A Robin wall in a quadratic-plus-quartic potential

(a) A particle on x > 0, with ψ′(0) = −(1/4)ψ(0), has H = −d²/dx² + V with V = 9x⁴ + 2x² (ħ²/2m = 1). Enclose its lowest energy E₀.
(b) A particle on x > 0, with ψ′(0) = −ψ(0), has H = −d²/dx² + V with V = 9x⁴ + 2x² (ħ²/2m = 1). Enclose its lowest energy E₀.
(c) A particle on x > 0, with ψ′(0) = −2ψ(0), has H = −d²/dx² + V with V = 9x⁴ + 2x² (ħ²/2m = 1). Enclose its lowest energy E₀.

Bounds are rounded outwards (lower ones down, upper ones up). Gaps and percentages come from the rounded numbers as printed.

(a) The energy is ∫(ψ′² + Vψ²) − (1/4)ψ(0)². Completing the square with any W gives ∫((ψ′ + Wψ)² + Uψ²), with U = V + W′ − W², plus a boundary term. The boundary term is (W(0) − 1/4)ψ(0)², so W(0) = 1/4 gives E₀ ≥ inf U.

For W = 1/4, U = 9x⁴ + 2x² − 1/16, and
  U + 1/16 = 9x⁴ + 2x² ≥ 0
so E₀ ≥ −1/16 > −0.07.

With W = 1/4 + ax, inf U is largest near a = 2.06. For W = 1/4 + 2x, U = 9x⁴ + 2x² + 2 − (4x² + x + 1/16), and
  U − 23/16 = 9x⁴ − 2x² − x + 1/2 = 9(x² − 1/6)² + (x − 1/2)² ≥ 0
so E₀ ≥ 23/16 > 1.43.

With W = 1/4 + ax + bx², inf U is largest near a = 1.93 and b = 1.18. For W = 1/4 + 23x/12 + 5x²/4, U = 9x⁴ + 2x² + 5x/2 + 23/12 − (25x⁴/16 + 115x³/24 + 619x²/144 + 23x/24 + 1/16), and
  U − 89/48 = 119x⁴/16 − 115x³/24 − 331x²/144 + 37x/24 = (119/16)x²(x − 2/3)² + (41/8)x(x − 269/492)² + 455x/47232 ≥ 0
so E₀ ≥ 89/48 > 1.85.

Upper bound. In this form of the energy a trial state needs no condition at 0. Take ψ = (1 + 3x)φ with φ = e^(−3x), so that ψ′/φ = −9x. Averaging over the normalized φ², ⟨xⁿ⁺¹⟩/⟨xⁿ⟩ = (n + 1)/6, so ⟨x⟩ = 1/6, ⟨x²⟩ = 1/18, ⟨x³⟩ = 1/36, ⟨x⁴⟩ = 1/54, ⟨x⁵⟩ = 5/324 and ⟨x⁶⟩ = 5/324. Then
  norm = ⟨9x² + 6x + 1⟩ = 1/2 + 1 + 1 = 5/2
  kinetic = ⟨81x²⟩ = 9/2
  potential = ⟨81x⁶ + 54x⁵ + 27x⁴ + 12x³ + 2x²⟩ = 5/4 + 5/6 + 1/2 + 1/3 + 1/9 = 109/36
Also ψ(0)²/∫φ² = 6, so E₀ ≤ (9/2 + 109/36 − 3/2)/(5/2) = 217/90 < 2.42.

So 1.85 ≤ E₀ ≤ 2.42, a gap of 27% of the height above the sum of min V and the bare contact level (2.10). Numerically (uncertified) E₀ ≈ 2.035. On the same scale the lower bounds −0.07, 1.43 and 1.85 miss it by 100%, 29% and 8.8%, and the upper by 18%.

(b) The energy is ∫(ψ′² + Vψ²) − ψ(0)². The boundary term is (W(0) − 1)ψ(0)², so W(0) = 1 gives E₀ ≥ inf U.

For W = 1, U = 9x⁴ + 2x² − 1, and
  U + 1 = 9x⁴ + 2x² ≥ 0
so E₀ ≥ −1.

With W = 1 + ax, inf U is largest near a = 1.11. For W = 1 + x, U = 9x⁴ + 2x² + 1 − (x² + 2x + 1), and
  U + 4/9 = 9x⁴ + x² − 2x + 4/9 = (x − 1/3)²(9x² + 6x + 4) ≥ 0
so E₀ ≥ −4/9 > −0.45.

With W = 1 + ax + bx², inf U is largest near a = 1.03 and b = 1.53. For W = 1 + 51x/50 + 39x²/25, U = 9x⁴ + 2x² + 78x/25 + 51/50 − (1521x⁴/625 + 1989x³/625 + 10401x²/2500 + 51x/25 + 1), and
  U − 1/50 = x(x − 1/2)²(4104x/625 + 40919/25000) + (43681/25000)x(x − 259/418)² ≥ 0
so E₀ ≥ 1/50 = 0.02.

Upper bound. Take ψ = (1 + 7x/2)φ with φ = e^(−7x/2), so that ψ′/φ = −49x/4. Averaging over the normalized φ², ⟨xⁿ⁺¹⟩/⟨xⁿ⟩ = (n + 1)/7, so ⟨x⟩ = 1/7, ⟨x²⟩ = 2/49, ⟨x³⟩ = 6/343, ⟨x⁴⟩ = 24/2401, ⟨x⁵⟩ = 120/16807 and ⟨x⁶⟩ = 720/117649. Then
  norm = ⟨49x²/4 + 7x + 1⟩ = 1/2 + 1 + 1 = 5/2
  kinetic = ⟨2401x²/16⟩ = 49/8
  potential = ⟨441x⁶/4 + 63x⁵ + 67x⁴/2 + 14x³ + 2x²⟩ = 1620/2401 + 1080/2401 + 804/2401 + 12/49 + 4/49 = 4288/2401
Also ψ(0)²/∫φ² = 7, so E₀ ≤ (49/8 + 4288/2401 − 7)/(5/2) = 17497/48020 < 0.37.

So 0.02 ≤ E₀ ≤ 0.37, a gap of 31% of the height above the sum of min V and the bare contact level (1.14). Numerically (uncertified) E₀ ≈ 0.140. On the same scale the lower bounds −1.00, −0.45 and 0.02 miss it by 100%, 52% and 11%, and the upper by 20%.

(c) The energy is ∫(ψ′² + Vψ²) − 2ψ(0)². The boundary term is (W(0) − 2)ψ(0)², so W(0) = 2 gives E₀ ≥ inf U.

For W = 2, U = 9x⁴ + 2x² − 4, and
  U + 4 = 9x⁴ + 2x² ≥ 0
so E₀ ≥ −4.

With W = 2 + ax, inf U is largest near a = 0.350. For W = 2 + x/2, U = 9x⁴ + 2x² + 1/2 − (x²/4 + 2x + 4), and
  U + 31/8 = 9x⁴ + 7x²/4 − 2x + 3/8 = (x − 1/3)²(9x² + 6x + 1/4) + (9/2)(x − 5/18)² ≥ 0
so E₀ ≥ −31/8 = −3.875.

With W = 2 + ax + bx², inf U is largest near a = 0.389 and b = 1.24. For W = 2 + 3x/8 + 5x²/4, U = 9x⁴ + 2x² + 5x/2 + 3/8 − (25x⁴/16 + 15x³/16 + 329x²/64 + 3x/2 + 4), and
  U + 29/8 = 119x⁴/16 − 15x³/16 − 201x²/64 + x = x(x − 1/2)²(119x/16 + 2) + (9/2)x(x − 1/3)² ≥ 0
so E₀ ≥ −29/8 = −3.625.

Upper bound. Take ψ = (1 + 7x/4)φ with φ = e^(−7x/2), so that ψ′/φ = −49x/8 − 7/4. Averaging over the normalized φ², ⟨xⁿ⁺¹⟩/⟨xⁿ⟩ = (n + 1)/7, so ⟨x⟩ = 1/7, ⟨x²⟩ = 2/49, ⟨x³⟩ = 6/343, ⟨x⁴⟩ = 24/2401, ⟨x⁵⟩ = 120/16807 and ⟨x⁶⟩ = 720/117649. Then
  norm = ⟨49x²/16 + 7x/2 + 1⟩ = 1/8 + 1/2 + 1 = 13/8
  kinetic = ⟨2401x²/64 + 343x/16 + 49/16⟩ = 49/32 + 49/16 + 49/16 = 245/32
  potential = ⟨441x⁶/16 + 63x⁵/2 + 121x⁴/8 + 7x³ + 2x²⟩ = 405/2401 + 540/2401 + 363/2401 + 6/49 + 4/49 = 1798/2401
Also ψ(0)²/∫φ² = 7, so E₀ ≤ (245/32 + 1798/2401 − 14)/(13/8) < −3.443.

Take ψ = (1 + 3x + 5x²)φ with φ = e^(−5x), so that ψ′/φ = −25x² − 5x − 2. Averaging over the normalized φ², ⟨xⁿ⁺¹⟩/⟨xⁿ⟩ = (n + 1)/10, so ⟨x⟩ = 1/10, ⟨x²⟩ = 1/50, ⟨x³⟩ = 3/500, ⟨x⁴⟩ = 3/1250, ⟨x⁵⟩ = 3/2500, ⟨x⁶⟩ = 9/12500, ⟨x⁷⟩ = 63/125000 and ⟨x⁸⟩ = 63/156250. Then
  norm = ⟨25x⁴ + 30x³ + 19x² + 6x + 1⟩ = 3/50 + 9/50 + 19/50 + 3/5 + 1 = 111/50
  kinetic = ⟨625x⁴ + 250x³ + 125x² + 20x + 4⟩ = 3/2 + 3/2 + 5/2 + 2 + 4 = 23/2
  potential = ⟨225x⁸ + 270x⁷ + 221x⁶ + 114x⁵ + 47x⁴ + 12x³ + 2x²⟩ = 567/6250 + 1701/12500 + 1989/12500 + 171/1250 + 141/1250 + 9/125 + 1/25 = 2336/3125
Also ψ(0)²/∫φ² = 10, so E₀ ≤ (23/2 + 2336/3125 − 20)/(111/50) = −16151/4625 < −3.492.

So −3.625 ≤ E₀ ≤ −3.492, a gap of 27% of the height above the sum of min V and the bare contact level (0.485). Numerically (uncertified) E₀ ≈ −3.5155. On the same scale the lower bounds −4.000, −3.875 and −3.625 miss it by 100%, 74% and 23%, and the upper bounds −3.443 and −3.492 by 15% and 4.8%.